Local energies for the quantum dimer model on a graph of twelve sites and 16 bonds

The bonds ⟨ij⟩ are 1–2, 1–3, 2–4, 3–4, 3–5, 4–6, 4–7, 5–7, 5–8, 6–9, 6–10, 7–10, 7–11, 8–11, 9–12, 10–12. The states are the coverings of all sites by disjoint bonds. Each way of re-pairing two dimers has amplitude −t, and adds v to the energy of the covering that allows it. Enclose the lowest eigenvalue E₀ for
  (a) t = 1; v = 0
  (b) t = 3; v = 2
  (c) t = 3; v = 1

Bounds are rounded outwards (lower ones down, upper ones up). Percentages come from the rounded numbers as printed.

(a) No off-diagonal element is positive, so by Perron–Frobenius some ground state is nonnegative and has every symmetry. Up to the site permutation (1 8)(2 11)(3 5)(4 7)(6 10)(9 12), the amplitudes (with their weights) are ψ₁ on [1–2 3–4 5–7 6–9 8–11 10–12] (1), ψ₂ on [1–2 3–4 5–7 6–10 8–11 9–12] (1), ψ₃ on [1–2 3–4 5–8 6–9 7–11 10–12] (2), ψ₄ on [1–2 3–4 5–8 6–10 7–11 9–12] (2), ψ₅ on [1–2 3–5 4–6 7–10 8–11 9–12] (1), ψ₆ on [1–2 3–5 4–7 6–9 8–11 10–12] (1), ψ₇ on [1–2 3–5 4–7 6–10 8–11 9–12] (1), ψ₈ on [1–3 2–4 5–8 6–9 7–11 10–12] (1), ψ₉ on [1–3 2–4 5–8 6–10 7–11 9–12] (1). The weight w counts the configurations that share an amplitude. H is symmetric for the squared norm Σ wψ², and ⟨H⟩ = Σ wψ(Hψ)/Σ wψ². On the amplitudes, H acts as
  (Hψ)₁ = −ψ₂ − 2ψ₃ − ψ₆
  (Hψ)₂ = −ψ₁ − 2ψ₄ − ψ₇
  (Hψ)₃ = −ψ₁ − ψ₄ − ψ₈
  (Hψ)₄ = −ψ₂ − ψ₃ − ψ₉
  (Hψ)₅ = −ψ₇
  (Hψ)₆ = −ψ₁ − ψ₇
  (Hψ)₇ = −ψ₂ − ψ₅ − ψ₆
  (Hψ)₈ = −2ψ₃ − ψ₉
  (Hψ)₉ = −2ψ₄ − ψ₈
The row sums are −4, −4, −3, −3, −1, −2, −3, −3, −3, so E₀ ≥ −4 (Gershgorin).

For any positive ψ, the lowest level is a weighted average of the entry-by-entry ratios Hψ/ψ, as the overlap of ψ with that nonnegative ground state shows. So the least ratio is a lower bound (Barta), while ⟨H⟩ is an upper bound. ψ = (5, 5, 4, 4, 1, 3, 3, 4, 4) gives Hψ = (−16, −16, −13, −13, −3, −8, −9, −12, −12), with ratios of about −3.2, −3.2, −3.25, −3.25, −3, −2.67, −3, −3, −3. The least gives E₀ ≥ −13/4 = −3.25, and ⟨H⟩ = (−80 − 80 − 104 − 104 − 3 − 24 − 27 − 48 − 48)/(25 + 25 + 32 + 32 + 1 + 9 + 9 + 16 + 16) = −518/165 ≤ −3.1393.

ψ = (16, 16, 13, 13, 3, 8, 9, 12, 12) gives Hψ = (−50, −51, −41, −41, −9, −25, −27, −38, −38), with ratios of about −3.125, −3.19, −3.15, −3.15, −3, −3.125, −3, −3.17, −3.17. The least gives E₀ ≥ −51/16 = −3.1875, and ⟨H⟩ = (−800 − 816 − 1066 − 1066 − 27 − 200 − 243 − 456 − 456)/(256 + 256 + 338 + 338 + 9 + 64 + 81 + 144 + 144) = −513/163 ≤ −3.1472.

Hence −3.1875 ≤ E₀ ≤ −3.1472, a gap of 1.3% of the trial energy's depth below the best unsymmetrized configuration (at 0). Numerically (uncertified) E₀ ≈ −3.1480, so the lower bound has 98% of the slack.

(b) Now
  (Hψ)₁ = 8ψ₁ − 3ψ₂ − 6ψ₃ − 3ψ₆
  (Hψ)₂ = −3ψ₁ + 8ψ₂ − 6ψ₄ − 3ψ₇
  (Hψ)₃ = −3ψ₁ + 6ψ₃ − 3ψ₄ − 3ψ₈
  (Hψ)₄ = −3ψ₂ − 3ψ₃ + 6ψ₄ − 3ψ₉
  (Hψ)₅ = 2ψ₅ − 3ψ₇
  (Hψ)₆ = −3ψ₁ + 4ψ₆ − 3ψ₇
  (Hψ)₇ = −3ψ₂ − 3ψ₅ − 3ψ₆ + 6ψ₇
  (Hψ)₈ = −6ψ₃ + 6ψ₈ − 3ψ₉
  (Hψ)₉ = −6ψ₄ − 3ψ₈ + 6ψ₉
The row sums are −4, −4, −3, −3, −1, −2, −3, −3, −3, so E₀ ≥ −4.

ψ = (4, 4, 4, 4, 2, 3, 3, 4, 4) gives Hψ = (−13, −13, −12, −12, −5, −9, −9, −12, −12), with ratios −3.25, −3.25, −3, −3, −2.5, −3, −3, −3, −3. The least gives E₀ ≥ −13/4 = −3.25, and ⟨H⟩ = (−52 − 52 − 96 − 96 − 10 − 27 − 27 − 48 − 48)/(16 + 16 + 32 + 32 + 4 + 9 + 9 + 16 + 16) = −3.04.

ψ = (90, 90, 88, 88, 39, 66, 65, 88, 88) gives Hψ = (−276, −273, −270, −270, −117, −201, −195, −264, −264), with ratios of about −3.07, −3.03, −3.07, −3.07, −3, −3.05, −3, −3, −3. The least gives E₀ ≥ −135/44 ≥ −3.0682, and ⟨H⟩ = (−24840 − 24570 − 47520 − 47520 − 4563 − 13266 − 12675 − 23232 − 23232)/(8100 + 8100 + 15488 + 15488 + 1521 + 4356 + 4225 + 7744 + 7744) ≤ −3.0428.

Hence −3.0682 ≤ E₀ ≤ −3.0428, a gap of 0.50% of the trial energy's depth below the best unsymmetrized configuration (at 2). Numerically E₀ ≈ −3.0430, so the lower bound has over 99% of the slack.

(c) Now
  (Hψ)₁ = 4ψ₁ − 3ψ₂ − 6ψ₃ − 3ψ₆
  (Hψ)₂ = −3ψ₁ + 4ψ₂ − 6ψ₄ − 3ψ₇
  (Hψ)₃ = −3ψ₁ + 3ψ₃ − 3ψ₄ − 3ψ₈
  (Hψ)₄ = −3ψ₂ − 3ψ₃ + 3ψ₄ − 3ψ₉
  (Hψ)₅ = ψ₅ − 3ψ₇
  (Hψ)₆ = −3ψ₁ + 2ψ₆ − 3ψ₇
  (Hψ)₇ = −3ψ₂ − 3ψ₅ − 3ψ₆ + 3ψ₇
  (Hψ)₈ = −6ψ₃ + 3ψ₈ − 3ψ₉
  (Hψ)₉ = −6ψ₄ − 3ψ₈ + 3ψ₉
The row sums are −8, −8, −6, −6, −2, −4, −6, −6, −6, so E₀ ≥ −8.

ψ = (6, 6, 5, 5, 2, 4, 4, 5, 5) gives Hψ = (−36, −36, −33, −33, −10, −22, −24, −30, −30), with ratios −6, −6, −6.6, −6.6, −5, −5.5, −6, −6, −6. The least gives E₀ ≥ −33/5 = −6.6, and ⟨H⟩ = (−216 − 216 − 330 − 330 − 20 − 88 − 96 − 150 − 150)/(36 + 36 + 50 + 50 + 4 + 16 + 16 + 25 + 25) = −266/43 ≤ −6.1860.

ψ = (20, 20, 18, 18, 5, 12, 12, 18, 18) gives Hψ = (−124, −124, −114, −114, −31, −72, −75, −108, −108), with ratios of about −6.2, −6.2, −6.33, −6.33, −6.2, −6, −6.25, −6, −6. The least gives E₀ ≥ −19/3 ≥ −6.3334, and ⟨H⟩ = (−2480 − 2480 − 4104 − 4104 − 155 − 864 − 900 − 1944 − 1944)/(400 + 400 + 648 + 648 + 25 + 144 + 144 + 324 + 324) = −6325/1019 ≤ −6.2070.

Hence −6.3334 ≤ E₀ ≤ −6.2070, a gap of 1.8% of the trial energy's depth below the best unsymmetrized configuration (at 1). Numerically E₀ ≈ −6.2089, so the lower bound has 98% of the slack.